Electrons at fillings 1/7, 3/10 and 4/9 of the lowest Landau level, with Rytova–Keldysh screening

Spin-polarized electrons on the infinite plane are confined to the lowest Landau level, with ν particles per flux quantum. Lengths are in magnetic lengths ℓ, and energies in e²/ℓ. The sheet is polarizable, with screening length 0.4. The pair potential is v(r) = ∫₀^∞ exp(−z) dz/√(r² + 0.16z²), with transform v̂(k) = 2π/(k(1 + 0.4k)). We bound ε, the least interaction energy per particle less the uniform mean field, in this projected model.

Bounds are rounded outwards: lower ones and their terms down, and upper ones (the trial states' energies) up. Gaps and percentages come from the printed numbers.

The guiding centres Rⱼ have a structure factor s = ⟨|Σⱼ exp(ik·Rⱼ)|²⟩/N ≥ 0, averaged over angles and without the mean density's peak. Write x = k² and [f] = ∫s f exp(−x/2) dx. A particle has on average aₘ = 2ν − 2(−1)ᵐ + [Lₘ] ≥ 0 partners of relative angular momentum m, with Laguerre's Lₘ(x). The statistics make aₘ = 0 for even m. With U = v̂/(4π), ε = ε₀ + [U]/2, where ε₀ = −½∫U exp(−x/2) dx = −0.48951, rounded down. Since s ≥ 0, any W ≤ U has [W] ≤ [U]. A certificate is a W whose moment the constraints bound from below. Interval arithmetic proves each inequality for all x > 0.

Those are the pair constraints. For three-fermion operators O, ⟨O†O + OO†⟩ ≥ 0 gives matrix conditions on the same unknowns. T2 is for a pair with odd m and a hole with angular momentum j about it, up to some m + j. Its diagonal is aₘ/4 + [ψ] ≥ 1, where ψ = 2(i!/(i + l)!) xˡ Lᵢ⁽ˡ⁾(x)² exp(−x/2), i = min(m, j) and l = |m − j|. T1 is for three particles, up to some total angular momentum, and starts with 3a₁ + a₃ ≥ 16 − 16/(3ν).

ν = 1/7.
W = 0.365L₀ + 0.106L₁ + 0.035L₂ + 0.012L₃ = 0.518 − 0.212x + 0.071x²/2 − 0.012x³/6 ≤ U

x | 0.5 | 1 | 1.5 | 2 | 4 | 7.3 | 10 | 15
U | 0.5512 | 0.3571 | 0.2740 | 0.2258 | 0.1389 | 0.0889 | 0.0698 | 0.0506
W | 0.4206 | 0.3395 | 0.2731 | 0.2200 | 0.1100 | 0.0842 | −0.0520 | −1.425

So [W] = 0.564 − 1.036ν + 0.106a₁ + 0.012a₃, and ε ≥ −0.48951 + 0.20800 = −0.28151.

ν = 3/10. Use T2 for m = 1 and j = 2, with ψ = x(2 − x)² exp(−x/2). The optimum with pair constraints alone violates it, with a₁/4 + [ψ] = 0.909.
W = 0.3155L₀ + 0.074975L₁ + 0.0145L₂ + 0.0017L₃ + 0.0123ψ = 0.406675 − 0.109075x + 0.0196x²/2 − 0.0017x³/6 + 0.0123ψ ≤ U

x | 0.5 | 1 | 2.2 | 4 | 6.5 | 13
U | 0.5512 | 0.3571 | 0.2116 | 0.1389 | 0.0971 | 0.0568
W | 0.3653 | 0.3146 | 0.2115 | 0.1357 | 0.0967 | 0.0515

So [W] = 0.51895 − 0.81335ν + 0.0719a₁ + 0.0017a₃ + 0.0123(a₁/4 + [ψ] − 1), and ε ≥ −0.48951 + 0.13747 = −0.35204.

ν = 4/9.
W = 0.3037L₀ + 0.065L₁ + 0.017L₂ + 0.0053L₃ = 0.391 − 0.1149x + 0.0329x²/2 − 0.0053x³/6 ≤ U

x | 0.5 | 1 | 2 | 3 | 4 | 6 | 10 | 15
U | 0.5512 | 0.3571 | 0.2258 | 0.1705 | 0.1389 | 0.1031 | 0.0698 | 0.0506
W | 0.3376 | 0.2917 | 0.2199 | 0.1705 | 0.1381 | 0.1030 | 0.0037 | −0.6125

So [W] ≥ 0.17444 + 0.0491a₁ + 0.0053(3a₁ + a₃ − 4), and ε ≥ −0.48951 + 0.08722 = −0.40229.

Upper bounds come from Hartree–Fock states. Uniform occupation gives νε₀, and each density wave adds its direct energy less its exchange.

State | ν = 1/7 | ν = 3/10 | ν = 4/9
uniform occupation | −0.0699 | −0.1468 | −0.2175
stripes | −0.2182 (period 5.8) | −0.2962 (period 4.5) | −0.3437 (period 4.2)
triangular Wigner crystal | −0.2535 | −0.3249 | −0.3582
triangular crystal of 2-particle bubbles | −0.1619 | −0.2851 | −0.3459

Optimized lower bounds follow, first from the pair constraints up to a given m, and last with one group of them left out.

Constraints | ν = 1/7 | ν = 3/10 | ν = 4/9 | Time
s ≥ 0 alone | −0.4896 | −0.4896 | −0.4896 | –
m ≤ 1 | −0.3154 | −0.3660 | −0.4063 | 0.06 s
m ≤ 3 | −0.2804 | −0.3536 | −0.4052 | 0.06 s
m ≤ 5 | −0.2684 | −0.3532 | −0.4037 | 0.07 s
m ≤ 7 | −0.2639 | −0.3527 | −0.4036 | 0.08 s
m ≤ 11 | −0.2621 | −0.3526 | −0.4033 | 0.1 s
m ≤ 15 | −0.2621 | −0.3524 | −0.4033 | 0.1 s
m ≤ 19 | −0.2621 | −0.3524 | −0.4033 | 0.1 s
pairs and T1 to 15 | −0.2621 | −0.3524 | −0.3983 | 0.2 s
pairs and T2 to 4 | −0.2621 | −0.3517 | −0.4029 | 0.1 s
pairs and T2 to 10 | −0.2621 | −0.3477 | −0.3893 | 0.3 s
pairs and T1 to 15 and T2 to 16 | −0.2619 | −0.3456 | −0.3881 | 1 s
m ≤ 19 without the statistics' zeros | −0.2621 | −0.3528 | −0.4044 | –
m ≤ 19 without aₘ ≥ 0 | −0.3647 | −0.3876 | −0.4086 | –

With gaps relative to the best trial state's gain over uniform occupation:
At ν = 1/7, −0.2619 ≤ ε ≤ −0.2535 (4.6%); T1 and T2 close 2.3% of the gap that pairs leave.
At ν = 3/10, −0.3456 ≤ ε ≤ −0.3249 (12%); T1 and T2 close 25% of the gap that pairs leave.
At ν = 4/9, −0.3881 ≤ ε ≤ −0.3582 (21%); T1 and T2 close 34% of the gap that pairs leave.

The first amplitudes at the relaxations' optima are uncertified, and 0 means under 0.0005.

m | 1 | 3 | 5 | 7
pseudopotential Vₘ | 0.425 | 0.273 | 0.216 | 0.185
ν = 1/7: aₘ with pair constraints | 0 | 0 | 0 | 0
with T1 and T2 | 0 | 0 | 0 | 0
in the best trial state | 0 | 0.01 | 0.10 | 0.39
ν = 3/10: aₘ with pair constraints | 0 | 0 | 3.73 | 2.56
with T1 and T2 | 0 | 0.85 | 2.40 | 1.23
in the best trial state | 0.17 | 1.05 | 1.92 | 1.68
ν = 4/9: aₘ with pair constraints | 0 | 3.39 | 3.17 | 0
with T1 and T2 | 0.35 | 3.08 | 1.89 | 1.00
in the best trial state | 0.83 | 2.31 | 2.05 | 1.29